First hole band in a continuum model of twisted bilayer MoSe₂ at 3.7°

Take a moiré period of 5.1 nm and a mass of 0.6 mₑ, rounded so that a wave p = (h, j), in reciprocal vectors 60° apart, costs 129|p|² = 129(h² + hj + j²) meV. Summing over g = (1, 0), (−1, 1), (0, −1), and with illustrative couplings, one valley's holes see −22 Σ cos(g·r + 145°) in layer 1 and −22 Σ cos(g·r − 145°) in layer 2. Tunnelling out of layer 2 multiplies by −9 Σ exp(iq·r), over q = (−1/3, −1/3), (2/3, −1/3), (−1/3, 2/3). Bloch vector k has p = k + G + K in layer 1 and k + G − K in layer 2, with K = (1/3, 1/3). G is any reciprocal vector. With bands E₁(k) ≤ E₂(k) ≤ …, bound the first one's width W and the gap Δ = min E₂ − max E₁, and test whether the band is topological.

Bounds not marked as approximate are rounded outwards (lower ones down, upper ones up), scaled squared distances up and margins down. Percentages and bounds on W and Δ come from the printed numbers.

The potential is at least −59.9 and the tunnelling at most 27 in norm, so H ≥ 129|p|² − 86.9. Using that on the waves beyond a cutoff, in the Schur complement, gives a lower matrix to set against Ritz's. At Γ and ±K, combine each wave with its turns by 120°, which takes (1, 0) to (−1, 1), and by 240°, weighted by 1, ωᵐ and ω²ᵐ, with ω = exp(2πi/3). H conserves this rotation index m, and the waves with |p|² ≤ 1/3 give these small matrices:

k | m | layer: diagonal entry | size of coupling | lowest level ≤ | with more waves
Γ | 0 | 1: 43 − 22 cos 145° ≈ 61.02; 2: 43 − 22 cos 145° ≈ 61.02 | 18 | 43.1 | [41.3, 41.4]
Γ | 1 | 1: 43 − 22 cos 265° ≈ 44.92; 2: 43 − 22 cos 265° ≈ 44.92 | 9 | 36.0 | [34.0, 34.1]
Γ | 2 | 1: 43 − 22 cos 25° ≈ 23.06; 2: 43 − 22 cos 25° ≈ 23.06 | 9 | 14.1 | [12.3, 12.4]
K | 0 | 1: 43 − 22 cos 145° ≈ 61.02; 2: 0 | 9√3 | −3.7 | [−8.7, −8.6]
K | 1 | 1: 43 − 22 cos 25° ≈ 23.06 | – | 23.1 | [18.2, 18.3]
K | 2 | 1: 43 − 22 cos 265° ≈ 44.92 | – | 45.0 | [42.0, 42.1]

Inversion with the layers swapped gives −K the levels of K, with the same m. In the whole zone |k| ≤ 1/√3, and one lower matrix serves for all levels below 27 if the omitted waves lie higher:

waves | omitted waves at least | upper − lower for E₁ and E₂ at the corners
24 | 129(√(13/3) − 1/√3)² − 86.9 ≈ 205 | up to about 0.50
42 | 129(√(19/3) − 1/√3)² − 86.9 ≈ 398 | up to about 0.0085

The symmetry k → −k, the rotations and a mirror with complex conjugation leave 1/12 of the zone, a triangle with corners Γ = (0, 0), M = (1/2, 0) and K = (1/3, 1/3). Cut it into cells, and let μ ≤ E₁ be the lower matrix's least eigenvalue. For any point c, μ − 129|k − c|² is concave in k, so its least value at the corners bounds the whole cell. With rounded entries, four triangles give E₁ ≥ −8.9:

corners | μ there | c | 129 × squared distance to c | least difference
Γ, M, (1/6, 1/6) | 12.3, −3.0, 0.0 | (0.37, 0) | 17.7, 2.2, 4.6 | −5.4
(1/6, 1/6), (1/3, 1/12), K | 0.0, −2.6, −8.7 | (0.33, 0.3) | 8.6, 6.0, 0.2 | −8.9
(1/3, 1/12), (5/12, 1/6), K | −2.6, −6.5, −8.7 | (0.33, 0.3) | 6.0, 1.8, 0.2 | −8.9
(1/3, 1/12), M, (5/12, 1/6) | −2.6, −3.0, −6.5 | (5/12, 1/6) | 2.7, 2.7, 0 | −6.5

From above, freeze each cell's lowest state at its centre. Its energy is convex in k, so the corners prove E₁ ≤ 16.9:

corners | frozen state's energy there
Γ, (1/4, 0), (1/12, 1/12) | 16.9, 6.4, 9.2
(1/12, 1/12), (1/4, 0), (1/6, 1/6) | 9.6, 5.1, 1.2
(1/6, 1/6), M, K | 1.0, 0.4, −7.6
(1/4, 0), M, (1/6, 1/6) | 4.8, −1.3, 2.0

E₂ is bounded from below like E₁, after adding to the lower matrix a large multiple of the projector on the centre's lowest state, which has rank one. Conversely, E₁ ≤ −8.6051 at K, E₁ ≥ 12.3083 at Γ and E₂ ≤ 6.3857 at M, so Δ ≤ −5.9226 and W ≥ 20.9134. The slack is the distance to that, as a share of it. Now bisect the worst cell repeatedly, each half keeping its parent's bound if that is better. Here the corner values and distances aren't rounded.

triangles, at most | min E₁ ≥ | max E₁ ≤ | min E₂ ≥ | W ≤ | slack | time
4 | −8.8 | 16.9 | 4.0 | 25.7 | 23% | 0.1 s
16 | −8.6078 | 12.3102 | 6.3458 | 20.9180 | 0.022% | 0.5 s

So 20.9134 ≤ W ≤ 20.9180 and −5.9644 ≤ Δ ≤ −5.9226 meV. The bands overlap in energy, so these bounds don't show that band 1 is separate, or decide its Chern number.

As the bias (half of which is added to layer 1, and half taken from the last layer) varies from its 0 meV, these are the lowest state's m and the least margin by which it lies below the next:

bias | Γ | K | −K
0 | 2, by 13 | 0, by 26 | 0, by 26
5 | 2, by 13 | 0, by 31 | 0, by 22
15 | 2, by 19 | 0, by 41 | 0, by 12
40 | 2, by 23 | 0, by 65 | 1, by 9.2
80 | 2, by 24 | 0, by 103 | 1, by 24

So bands 1 and 2 touch at −K between 15 and 40.